Four estimates tested against bounds for hard-core bosons on a sawtooth ring of four triangles

The bonds ⟨ij⟩ are 1–2, 1–3, 1–7, 1–8, 2–3, 3–4, 3–5, 4–5, 5–6, 5–7, 6–7, 7–8. N bosons, at most one to a site, have H = Σ [V nᵢnⱼ − t(bᵢ†bⱼ + bⱼ†bᵢ)]. On which side of the lowest eigenvalue E₀ do the usual estimates from three moments of a state φ fall?
  (a) N = 5; t = 1; V = 1; φ is built from a configuration of lowest energy
  (b) N = 5; t = 1 on 1–3, 1–7, 3–5, 5–7 and 2 elsewhere; V = −2; φ is built from a configuration of lowest energy

Bounds are rounded outwards (lower ones down, upper ones up), while estimates and Ritz values are rounded to the nearest. Percentages come from the rounded numbers as printed.

(a) No off-diagonal element is positive, so by Perron–Frobenius some ground state is nonnegative and has every symmetry. Up to the site permutations (1 3 5 7)(2 4 6 8) and (1 3)(4 8)(5 7), the amplitudes (with their weights) are ψ₁ on 11111000 (4), ψ₂ on 11110100 (8), ψ₃ on 11110010 (8), ψ₄ on 11110001 (4), ψ₅ on 11101100 (8), ψ₆ on 11101010 (4), ψ₇ on 11011100 (8), ψ₈ on 11011010 (4), ψ₉ on 11010110 (4), ψ₁₀ on 11010101 (4). The weight w counts the configurations that share an amplitude. H is symmetric for the squared norm Σ wψ², and ⟨H⟩ = Σ wψ(Hψ)/Σ wψ². On the amplitudes, H acts as
  (Hψ)₁ = 6ψ₁ − 2ψ₂ − 2ψ₃
  (Hψ)₂ = −ψ₁ + 4ψ₂ − ψ₃ − ψ₅ − 2ψ₇ − ψ₁₀
  (Hψ)₃ = −ψ₁ − ψ₂ + 5ψ₃ − ψ₄ − ψ₆ − ψ₇ − ψ₈
  (Hψ)₄ = −2ψ₃ + 5ψ₄ − 2ψ₇
  (Hψ)₅ = −ψ₂ + 3ψ₅ − ψ₆ − ψ₇ − ψ₉
  (Hψ)₆ = −2ψ₃ − 2ψ₅ + 6ψ₆ − 2ψ₈
  (Hψ)₇ = −2ψ₂ − ψ₃ − ψ₄ − ψ₅ + 3ψ₇ − ψ₈ − ψ₉ − ψ₁₀
  (Hψ)₈ = −2ψ₃ − 2ψ₆ − 2ψ₇ + 4ψ₈ − 2ψ₉
  (Hψ)₉ = −2ψ₅ − 2ψ₇ − 2ψ₈ + 3ψ₉ − 2ψ₁₀
  (Hψ)₁₀ = −2ψ₂ − 2ψ₇ − 2ψ₉

φ = (0, 0, 0, 0, 0, 0, 0, 0, 0, 1) has Hφ = (0, −1, 0, 0, 0, 0, −1, 0, −2, 0) and H²φ = (2, −2, 2, 2, 4, 0, 1, 6, −4, 8). Its means of H, H² and H³ are 0/4, 32/4, 40/4, so its energy is η = 0, with variance σ² = 8 and third central moment κ = 10. In the span of φ and Hφ, the Ritz values are η + y ± √(y² + σ²) with y = κ/(2σ²), here 5/8 ± √(25/64 + 8) ≈ −2.272, 3.522, and φ's squared overlap with the lower state is p = [1 + y/√(y² + σ²)]/2 ≈ 0.608.

For any positive ψ, the lowest level is a weighted average of the entry-by-entry ratios Hψ/ψ, as the overlap of ψ with that nonnegative ground state shows. So the least ratio is a lower bound (Barta), while ⟨H⟩ is an upper bound. ψ = (8, 23, 14, 12, 18, 13, 34, 28, 43, 58) gives Hψ = (−26, −74, −48, −36, −59, −42, −117, −96, −147, −200), with ratios of about −3.25, −3.22, −3.43, −3, −3.28, −3.23, −3.44, −3.43, −3.42, −3.45. The least gives E₀ ≥ −100/29 ≥ −3.4483, and ⟨H⟩ = (−832 − 13616 − 5376 − 1728 − 8496 − 2184 − 31824 − 10752 − 25284 − 46400)/(256 + 4232 + 1568 + 576 + 2592 + 676 + 9248 + 3136 + 7396 + 13456) ≤ −3.3960.

Hence −3.4483 ≤ E₀ ≤ −3.3960, a gap of 0.97% of the trial energy's depth below the best unsymmetrized configuration (at 2). Numerically (uncertified) E₀ ≈ −3.3972, so the lower bound has 98% of the slack.

Set against that enclosure, the estimates from φ (with the Ritz values and p unrounded) are
  Weinstein, η − σ: −2.828, above E₀
  Temple, η − σ²/(β − η) with the upper Ritz value for β: −2.272, above E₀
  Davidson, which multiplies the lower Ritz value's gain on η by 2 − p: −3.162, above E₀
  connected moments, η − σ⁴/κ: −6.400, below E₀
Temple's formula has returned the lower Ritz value, an upper bound: it needs a β that is at most the second level. Weinstein's interval η ± σ always holds some level, but here not the lowest.

(b) Now
  (Hψ)₁ = −12ψ₁ − 4ψ₂ − 2ψ₃
  (Hψ)₂ = −2ψ₁ − 8ψ₂ − 2ψ₃ − 2ψ₅ − 2ψ₇ − 2ψ₁₀
  (Hψ)₃ = −ψ₁ − 2ψ₂ − 10ψ₃ − 2ψ₄ − 2ψ₆ − 2ψ₇ − ψ₈
  (Hψ)₄ = −4ψ₃ − 10ψ₄ − 2ψ₇
  (Hψ)₅ = −2ψ₂ − 12ψ₅ − 2ψ₆ − 2ψ₇ − 2ψ₉
  (Hψ)₆ = −4ψ₃ − 4ψ₅ − 12ψ₆ − 4ψ₈
  (Hψ)₇ = −2ψ₂ − 2ψ₃ − ψ₄ − 2ψ₅ − 6ψ₇ − 2ψ₈ − ψ₉ − 2ψ₁₀
  (Hψ)₈ = −2ψ₃ − 4ψ₆ − 4ψ₇ − 8ψ₈ − 4ψ₉
  (Hψ)₉ = −4ψ₅ − 2ψ₇ − 4ψ₈ − 6ψ₉ − 4ψ₁₀
  (Hψ)₁₀ = −4ψ₂ − 4ψ₇ − 4ψ₉ − 6ψ₁₀

φ = (1, 0, 0, 0, 0, 0, 0, 0, 0, 0) has Hφ = (−12, −2, −1, 0, 0, 0, 0, 0, 0, 0) and H²φ = (154, 42, 26, 4, 4, 4, 6, 2, 0, 8). Its means of H, H² and H³ are −48/4, 616/4, −8272/4, so η = −12, with σ² = 10 and κ = 20. The Ritz values are −11 ± √(1 + 10) ≈ −14.317, −7.683, and p ≈ 0.651.

ψ = (11, 13, 18, 11, 20, 32, 15, 25, 19, 14) gives Hψ = (−220, −260, −358, −212, −398, −636, −300, −500, −380, −272), with ratios of about −20, −20, −19.89, −19.27, −19.9, −19.875, −20, −20, −20, −19.43. The least gives E₀ ≥ −20, and ⟨H⟩ = (−9680 − 27040 − 51552 − 9328 − 63680 − 81408 − 36000 − 50000 − 28880 − 15232)/(484 + 1352 + 2592 + 484 + 3200 + 4096 + 1800 + 2500 + 1444 + 784) ≤ −19.8975.

Hence −20 ≤ E₀ ≤ −19.8975, a gap of 1.3% of the trial energy's depth below the best unsymmetrized configuration (at −12). Numerically E₀ ≈ −19.8995, so the lower bound has 98% of the slack.

Set against that enclosure, the estimates from φ (with the Ritz values and p unrounded) are
  Weinstein: −15.162, above E₀
  Temple: −14.317, above E₀
  Davidson: −15.126, above E₀
  connected moments: −17.000, above E₀